Five particles on a line with contact forces, of masses 2, 2, 2, 2 and 1

In the 1D continuum (ħ = 1), five particles with masses 2, 2, 2, 2 and 1 have
H = p₁²/4 + p₂²/4 + p₃²/4 + p₄²/4 + p₅²/2 − 4δ(x₁₂) − 4δ(x₁₃) − 3δ(x₁₄) − δ(x₁₅) − 4δ(x₂₃) − 3δ(x₂₄) − δ(x₂₅) − 3δ(x₃₄) − δ(x₃₅) − 3δ(x₄₅).
E is the bottom of the spectrum at zero total momentum, with no exchange symmetry imposed. Here xᵢⱼ = xᵢ − xⱼ.

Final and intermediate bounds are rounded outwards (lower ones down, upper ones up). Percentage gaps come from the printed bounds.

1. Pairs. If the momentum k is conjugate to a separation x, the lowest level of ak² − gδ(x) is −g²/(4a). A sum of such terms is at least the sum of their minima, and repulsions can be dropped. If each particle splits its kinetic energy equally among its pairs, they get a = 1/8, 1/8, 1/8, 3/16, 1/8, 1/8, 3/16, 1/8, 3/16, 3/16, and E ≥ −(3·16/(1/8) + 3·9/(1/8) + 3/(3/16) + 9/(3/16))/4 = −166.

2. Local energy. The kinks of ψ = exp(−(1/3)(12|x₁₂| + 12|x₁₃| + 9|x₁₄| + 2|x₁₅| + 12|x₂₃| + 9|x₂₄| + 2|x₂₅| + 9|x₃₄| + 2|x₃₅| + 6|x₄₅|)) cancel every δ. With the particles in a given order, ψ decays along each gap at a rate that sums the coefficients across it. Let Q = Σ (change of rate at a particle)²/(its mass). With rates in units of 1/3, Hψ/ψ = −(1/18)Q. Up to symmetry the orders are
12345: rates 35, 46, 33, 12; Q = 35²/2 + 11²/2 + 13²/2 + 21²/2 + 12² = 1122
12354: rates 35, 46, 33, 33; Q = 35²/2 + 11²/2 + 13²/2 + 33²/2 = 1302
12435: rates 35, 46, 43, 12; Q = 35²/2 + 11²/2 + 3²/2 + 31²/2 + 12² = 1302
12453: rates 35, 46, 43, 35; Q = 35²/2 + 11²/2 + 3²/2 + 8² + 35²/2 = 1354
12534: rates 35, 46, 50, 33; Q = 35²/2 + 11²/2 + 4² + 17²/2 + 33²/2 = 1378
12543: rates 35, 46, 50, 35; Q = 35²/2 + 11²/2 + 4² + 15²/2 + 35²/2 = 1414
14235: rates 35, 50, 43, 12; Q = 35²/2 + 15²/2 + 7²/2 + 31²/2 + 12² = 1374
14253: rates 35, 50, 43, 35; Q = 35²/2 + 15²/2 + 7²/2 + 8² + 35²/2 = 1426
15234: rates 35, 43, 50, 33; Q = 35²/2 + 8² + 7²/2 + 17²/2 + 33²/2 = 1390
41235: rates 33, 50, 43, 12; Q = 33²/2 + 17²/2 + 7²/2 + 31²/2 + 12² = 1338
By Barta's inequality the worst order, 14253, gives E ≥ −(1/18)·1426 = −713/9 ≥ −79.23.

3. The same ψ as a trial state. An order's weight is its relative multiplicity (1 unless marked) over the product of its rates:
Σ weights = 1/637560 + 1/1753290 + 1/830760 + 1/2423050 + 1/2656500 + 1/2817500 + 1/903000 + 1/2633750 + 1/2483250 + 1/851400 ≤ 0.0000075510,
Σ weights·Q = 1122/637560 + 1302/1753290 + 1302/830760 + 1354/2423050 + 1378/2656500 + 1414/2817500 + 1374/903000 + 1426/2633750 + 1390/2483250 + 1338/851400 ≥ 0.0098433,
so E ≤ −(1/18)·0.0098433/0.0000075510 ≤ −72.42.

Result: −79.23 ≤ E ≤ −72.42. Relative to the trial state's total binding, 72.42, the gaps are 129% (equal shares) and 9.4% (local energy). Orders equivalent to 14253 hold 5.0% of ψ², and those equivalent to 12345, with the largest weight, hold 20.8%.

The same argument bounds each pair of fragments. Their largest Q add up to one of these values, each shown for one split:
2345 and 1: 23²/2 + 6² + 5²/2 + 24²/2 = 601
1235 and 4: 26²/2 + 2²/2 + 2² + 26²/2 = 682
1234 and 5: 33²/2 + 9²/2 + 9²/2 + 33²/2 = 1170
345 and 12: 15²/2 + 7²/2 + 8² + 12²/2 + 12²/2 = 345
235 and 14: 14²/2 + 14²/2 + 9²/2 + 9²/2 = 277
234 and 15: 21²/2 + 21²/2 + 2²/2 + 2² = 447
123 and 45: 24²/2 + 24²/2 + 6²/2 + 6² = 630
So the break-up threshold is at least −(1/18)·1170 = −65, and the cluster is bound by at least 7.42.

Second case. Five particles with masses 2, 2, 2, 2 and 1 have
H = p₁²/4 + p₂²/4 + p₃²/4 + p₄²/4 + p₅²/2 − 2δ(x₁₂) − 2δ(x₁₃) − 2δ(x₁₄) − δ(x₁₅) − 2δ(x₂₃) − 2δ(x₂₄) − δ(x₂₅) − 2δ(x₃₄) − δ(x₃₅) − δ(x₄₅).

1. Pairs. If each particle splits its kinetic energy equally among its pairs, they get a = 1/8, 1/8, 1/8, 3/16, 1/8, 1/8, 3/16, 1/8, 3/16, 3/16, and E ≥ −(6·4/(1/8) + 4/(3/16))/4 = −160/3 ≥ −53.34.

2. Local energy. The kinks of ψ = exp(−(2/3)(3|x₁₂| + 3|x₁₃| + 3|x₁₄| + |x₁₅| + 3|x₂₃| + 3|x₂₄| + |x₂₅| + 3|x₃₄| + |x₃₅| + |x₄₅|)) cancel every δ. With rates in units of 2/3, Hψ/ψ = −(2/9)Q. Up to symmetry, with relative multiplicities marked ×, the orders are
12345 (×2): rates 10, 14, 12, 4; Q = 10²/2 + 4²/2 + 2²/2 + 8²/2 + 4² = 108
12354 (×2): rates 10, 14, 12, 10; Q = 10²/2 + 4²/2 + 2²/2 + 2² + 10²/2 = 114
12534: rates 10, 14, 14, 10; Q = 10²/2 + 4²/2 + 4²/2 + 10²/2 = 116
By Barta's inequality the worst order, 12534, gives E ≥ −(2/9)·116 = −232/9 ≥ −25.78.

3. The same ψ as a trial state.
Σ weights = 2/6720 + 2/16800 + 1/19600 = 11/23520 ≤ 0.00046769,
Σ weights·Q = 216/6720 + 228/16800 + 116/19600 = 253/4900 ≥ 0.051632,
so E ≤ −(2/9)·0.051632/0.00046769 ≤ −24.53.

Result: −25.78 ≤ E ≤ −24.53. Relative to the trial state's total binding, 24.53, the gaps are 117% (equal shares) and 5.1% (local energy). Orders equivalent to 12534 hold 10.9% of ψ², and those equivalent to 12345, with the largest weight, hold 63.6%.

The same argument bounds each pair of fragments. Their largest Q add up to one of these values, each shown for one split:
2345 and 1: 7²/2 + 1²/2 + 1² + 7²/2 = 101/2
1234 and 5: 9²/2 + 3²/2 + 3²/2 + 9²/2 = 90
345 and 12: 4²/2 + 4²/2 + 3²/2 + 3²/2 = 25
234 and 15: 6²/2 + 6²/2 + 1²/2 + 1² = 75/2
So the break-up threshold is at least −(2/9)·90 = −20, and the cluster is bound by at least 4.53.